Weighted Anderson clusters for the spin-(1, 5/2) Heisenberg ladder with unequal legs

Each cell n ∈ ℤ has spins aₙ and bₙ of lengths 1 and 5/2 (ħ = 1), and

H = Σₙ [aₙ·aₙ₊₁ + 1.5 bₙ·bₙ₊₁ + 0.75 aₙ·bₙ].

Bound the ground-state energy per cell, e, by sharing each coupling among its copies in a finite cluster, equally and then optimally.

Gaps and percentage ranges come from the printed, rounded bounds, and the ranges are rounded outwards (lower ends down, upper ends up).

If the translates of K add up to H, then e is at least K's lowest level. All bounds are verified and rounded outwards. On the consecutive sites a₁, b₁, a₂, b₂ (written a₁…b₂), equal shares give

K = a₁·a₂ + (3/2) b₁·b₂ + (3/8) (a₁·b₁ + a₂·b₂).

For total spin 0, with a₁ + b₁ of length 3/2, 5/2 or 7/2, the matrix is [[−57/4, −7√6/6, 0], [−7√6/6, −625/56, −25√3/21], [0, −25√3/21, −321/28]]. The lowest sectors of K begin at −16.21401 for total spin 0 (3 multiplets), −15.320 for 1 (7), −13.554 for 2 (9) and −10.904 for 3 (9). So e ≥ −16.215.

On b₁…b₃, equal shares give

K = a₂·a₃ + (3/4) (b₁·b₂ + b₂·b₃) + (3/8) (a₂·b₂ + a₃·b₃).

The lowest sectors of K begin at −11.028 for total spin ½ (18 multiplets), −12.879 for 3/2 (33), −14.588 for 5/2 (42) and −12.990 for 7/2 (42). So e ≥ −14.588.

The lowest multiplet has ⟨b₁·b₂⟩ = −7.45 and ⟨b₂·b₃⟩ = −7.37; ⟨a₂·b₂⟩ = −2.41 and ⟨a₃·b₃⟩ = −2.73. To first order, moving part of a positive coupling to a copy with a higher mean raises the level. Optimizing and rounding gives

K = a₂·a₃ + 0.75 b₁·b₂ + 0.75 b₂·b₃ + 0.65 a₂·b₂ + 0.1 a₃·b₃.

The lowest sectors of K begin at −12.639 for total spin 3/2, −14.5424 for 5/2, −13.533 for 7/2 and −11.814 for 9/2. So e ≥ −14.543.

Matrix-product states of bond dimension χ give e ≤ −13.343 (χ = 2), −13.638 (χ = 4), −13.776 (χ = 8), −13.818 (χ = 16), −13.831 (χ = 32) and −13.834 (χ = 48). For 5 of the 7 clusters tried, picked by their results, the table has the lower bound with equal shares, that level's total spin, and the bound with optimized shares. A gap is the distance to −13.834 as a fraction of |e| ≈ 13.834.

cluster | spins | states | equal shares | total spin | gap | optimized | gap | time
a₁…b₂ | 4 | 324 | −16.215 | 0 | 17% | −16.215 | 17% | 0.01 s
a₁…a₃ | 5 | 972 | −15.775 | 1 | 14% | −15.760 | 14% | 0.04 s
b₁…b₃ | 5 | 1944 | −14.588 | 5/2 | 5.5% | −14.543 | 5.1% | 0.07 s
b₁…a₄ | 6 | 5832 | −14.382 | 7/2 | 4.0% | −14.366 | 3.8% | 0.09 s
a₁…a₄ | 7 | 17496 | −14.449 | 5/2 | 4.4% | −14.334 | 3.6% | 0.5 s

So −14.334 ≤ e ≤ −13.834. The lower bound comes from the row a₁…a₄, whose shares are listed below. The cluster a₁…a₃, which cuts a₀·a₁, b₀·b₁ on the left and a₃·a₄, b₂·b₃, a₃·b₃ on the right, leaves an optimized gap of 1.926, which is 2.7 times the 0.709 of b₁…b₃, which cuts a₁·a₂, b₀·b₁, a₁·b₁ on the left and a₃·a₄, b₃·b₄ on the right. On b₁…b₃ optimizing gains 0.045. With the rest kept equal, reweighting bₙ·bₙ₊₁ alone recovers 2% of the unrounded gain; aₙ·bₙ alone, over 99.9% (separate gains need not add up).

On a₁…a₄, the rounded shares below, listed from left to right, prove e ≥ −14.334. At the optimum, some state of the lowest level gives all copies of a term one mean. The means are uncertified.

term | copies' means at equal shares | new shares | common mean at the optimum | trial state
aₙ·aₙ₊₁ | −1.32, −1.21, −1.32 | 0.27, 0.49, 0.24 | −1.273 | −1.238
bₙ·bₙ₊₁ | −7.42, −7.43 | 0.73, 0.77 | −7.359 | −7.061
aₙ·bₙ | −2.96, −2.40, −2.74 | −0.04, 0.65, 0.14 | −2.697 | −2.674

The classical energy is −12.25, so fluctuations deepen it by 12.9 to 17.1%. Linear spin-wave theory gives −13.7855, above [−14.334, −13.834].

With coupling J on aₙ·bₙ, the cluster b₁…b₃ has these rounded best shares. The upper bounds use χ ≤ 16.

J | equal-share bound | shares of bₙ·bₙ₊₁ | aₙ·bₙ | e ≥ | e ≤
0.375 | −13.710 | 0.75, 0.75 | 0.4, −0.025 | −13.682 | −12.866
1.125 | −15.602 | 0.75, 0.75 | 1, 0.125 | −15.552 | −14.858
1.5 | −16.687 | 0.75, 0.75 | 1.25, 0.25 | −16.633 | −15.954
2.25 | −18.980 | 0.75, 0.75 | 1.75, 0.5 | −18.925 | −18.251